Testing the pair occupations of five fermion modes

Let pᵢ = ⟨nᵢ⟩ and pᵢⱼ = ⟨nᵢnⱼ⟩, in percent. Does any state, with any mixture of particle numbers, have these values?
  (a) p₁ = 74, p₂ = 68, p₃ = 30, p₄ = 62, p₅ = 36, p₁₂ = 44, p₁₃ = 26, p₁₄ = 44, p₁₅ = 32, p₂₃ = 26, p₂₄ = 42, p₂₅ = 32, p₃₄ = 22, p₃₅ = 4, p₄₅ = 28
  (b) p₁ = 25, p₂ = 30, p₃ = 55, p₄ = 100, p₅ = 20, p₁₂ = 0, p₁₃ = 5, p₁₄ = 25, p₁₅ = 5, p₂₃ = 30, p₂₄ = 30, p₂₅ = 15, p₃₄ = 55, p₃₅ = 20, p₄₅ = 20
  (c) p₁ = 50, p₂ = 45, p₃ = 40, p₄ = 55, p₅ = 55, p₁₂ = 30, p₁₃ = 30, p₁₄ = 20, p₁₅ = 50, p₂₃ = 30, p₂₄ = 30, p₂₅ = 35, p₃₄ = 20, p₃₅ = 30, p₄₅ = 20
  (d) p₁ = 64, p₂ = 18, p₃ = 72, p₄ = 38, p₅ = 38, p₁₂ = 0, p₁₃ = 54, p₁₄ = 34, p₁₅ = 16, p₂₃ = 18, p₂₄ = 0, p₂₅ = 18, p₃₄ = 34, p₃₅ = 34, p₄₅ = 20

(a) A two-body density matrix must obey the N-representability conditions D, G and Q. Their diagonal parts say that a pair's four outcomes have nonnegative probabilities, pᵢⱼ, pᵢ − pᵢⱼ, pⱼ − pᵢⱼ and 100 − pᵢ − pⱼ + pᵢⱼ:
modes | both | first only | second only | neither
1 2 | 44 | 30 | 24 | 2
1 3 | 26 | 48 | 4 | 22
1 4 | 44 | 30 | 18 | 8
1 5 | 32 | 42 | 4 | 22
2 3 | 26 | 42 | 4 | 28
2 4 | 42 | 26 | 20 | 12
2 5 | 32 | 36 | 4 | 28
3 4 | 22 | 8 | 40 | 30
3 5 | 4 | 26 | 32 | 38
4 5 | 28 | 34 | 8 | 30
For three modes, the unknown ⟨nᵢnⱼnₖ⟩ cancels between opposite outcomes. All three agree with probability 100 − pᵢ − pⱼ − pₖ + pᵢⱼ + pᵢₖ + pⱼₖ (the T1 condition), and i alone differs with pᵢ − pᵢⱼ − pᵢₖ + pⱼₖ (T2):
modes | agree | each alone differs
1 2 3 | 24 | 30, 24, 22
1 2 4 | 26 | 28, 26, 20
1 2 5 | 30 | 30, 24, 16
1 3 4 | 26 | 26, 26, 22
1 3 5 | 22 | 20, 32, 26
1 4 5 | 32 | 26, 22, 20
2 3 4 | 30 | 22, 24, 24
2 3 5 | 28 | 14, 32, 26
2 4 5 | 36 | 22, 24, 18
3 4 5 | 26 | 32, 16, 26

All pass. But X = n₁ + n₂ − n₃ + n₄ − n₅ − 1 is a whole number, so X(X − 1)/2 ≥ 0. As n² = n, its mean in percent would be
  100 − p₁ − p₂ + 2p₃ − p₄ + 2p₅ + p₁₂ − p₁₃ + p₁₄ − p₁₅ − p₂₃ + p₂₄ − p₂₅ − p₃₄ + p₃₅ − p₄₅ = 100 − 74 − 68 + 60 − 62 + 72 + 44 − 26 + 44 − 32 − 26 + 42 − 32 − 22 + 4 − 28 = −4,
so no state has these values.

(b) For pairs:
modes | both | first only | second only | neither
1 2 | 0 | 25 | 30 | 45
1 3 | 5 | 20 | 50 | 25
1 4 | 25 | 0 | 75 | 0
1 5 | 5 | 20 | 15 | 60
2 3 | 30 | 0 | 25 | 45
2 4 | 30 | 0 | 70 | 0
2 5 | 15 | 15 | 5 | 65
3 4 | 55 | 0 | 45 | 0
3 5 | 20 | 35 | 0 | 45
4 5 | 20 | 80 | 0 | 0
For triples:
modes | agree | each alone differs
1 2 3 | 25 | 50, 5, 20
1 2 4 | 0 | 30, 25, 45
1 2 5 | 45 | 35, 20, 0
1 3 4 | 5 | 50, 20, 25
1 3 5 | 30 | 35, 35, 0
1 4 5 | 5 | 15, 60, 20
2 3 4 | 30 | 25, 0, 45
2 3 5 | 60 | 5, 20, 15
2 4 5 | 15 | 5, 65, 15
3 4 5 | 20 | 0, 45, 35

All pass, and a mixture of occupations has these values: 25% 00010, 20% 00110, 15% 01110, 15% 01111, 20% 10010, 5% 10111.

(c) For pairs:
modes | both | first only | second only | neither
1 2 | 30 | 20 | 15 | 35
1 3 | 30 | 20 | 10 | 40
1 4 | 20 | 30 | 35 | 15
1 5 | 50 | 0 | 5 | 45
2 3 | 30 | 15 | 10 | 45
2 4 | 30 | 15 | 25 | 30
2 5 | 35 | 10 | 20 | 35
3 4 | 20 | 20 | 35 | 25
3 5 | 30 | 10 | 25 | 35
4 5 | 20 | 35 | 35 | 10
For triples:
modes | agree | each alone differs
1 2 3 | 55 | 20, 15, 10
1 2 4 | 30 | 30, 5, 35
1 2 5 | 65 | 5, 30, 0
1 3 4 | 25 | 20, 10, 45
1 3 5 | 65 | 0, 30, 5
1 4 5 | 30 | 0, 65, 5
2 3 4 | 40 | 5, 20, 35
2 3 5 | 55 | 10, 15, 20
2 4 5 | 30 | 0, 40, 30
3 4 5 | 20 | 10, 45, 25

All pass, and a mixture of occupations has these values: 25% 00010, 10% 00100, 5% 01001, 10% 01010, 20% 10001, 10% 11101, 20% 11111.

(d) For pairs:
modes | both | first only | second only | neither
1 2 | 0 | 64 | 18 | 18
1 3 | 54 | 10 | 18 | 18
1 4 | 34 | 30 | 4 | 32
1 5 | 16 | 48 | 22 | 14
2 3 | 18 | 0 | 54 | 28
2 4 | 0 | 18 | 38 | 44
2 5 | 18 | 0 | 20 | 62
3 4 | 34 | 38 | 4 | 24
3 5 | 34 | 38 | 4 | 24
4 5 | 20 | 18 | 18 | 44
For triples:
modes | agree | each alone differs
1 2 3 | 18 | 28, 54, 0
1 2 4 | 14 | 30, 52, 4
1 2 5 | 14 | 66, 16, 4
1 3 4 | 48 | 10, 18, 24
1 3 5 | 30 | 28, 0, 42
1 4 5 | 30 | 34, 0, 36
2 3 4 | 24 | 34, 20, 22
2 3 5 | 42 | 16, 38, 4
2 4 5 | 44 | 20, 36, 0
3 4 5 | 40 | 24, 18, 18

All pass, and a mixture of occupations has these values: 14% 00000, 4% 00011, 18% 01101, 10% 10000, 20% 10100, 18% 10110, 16% 10111.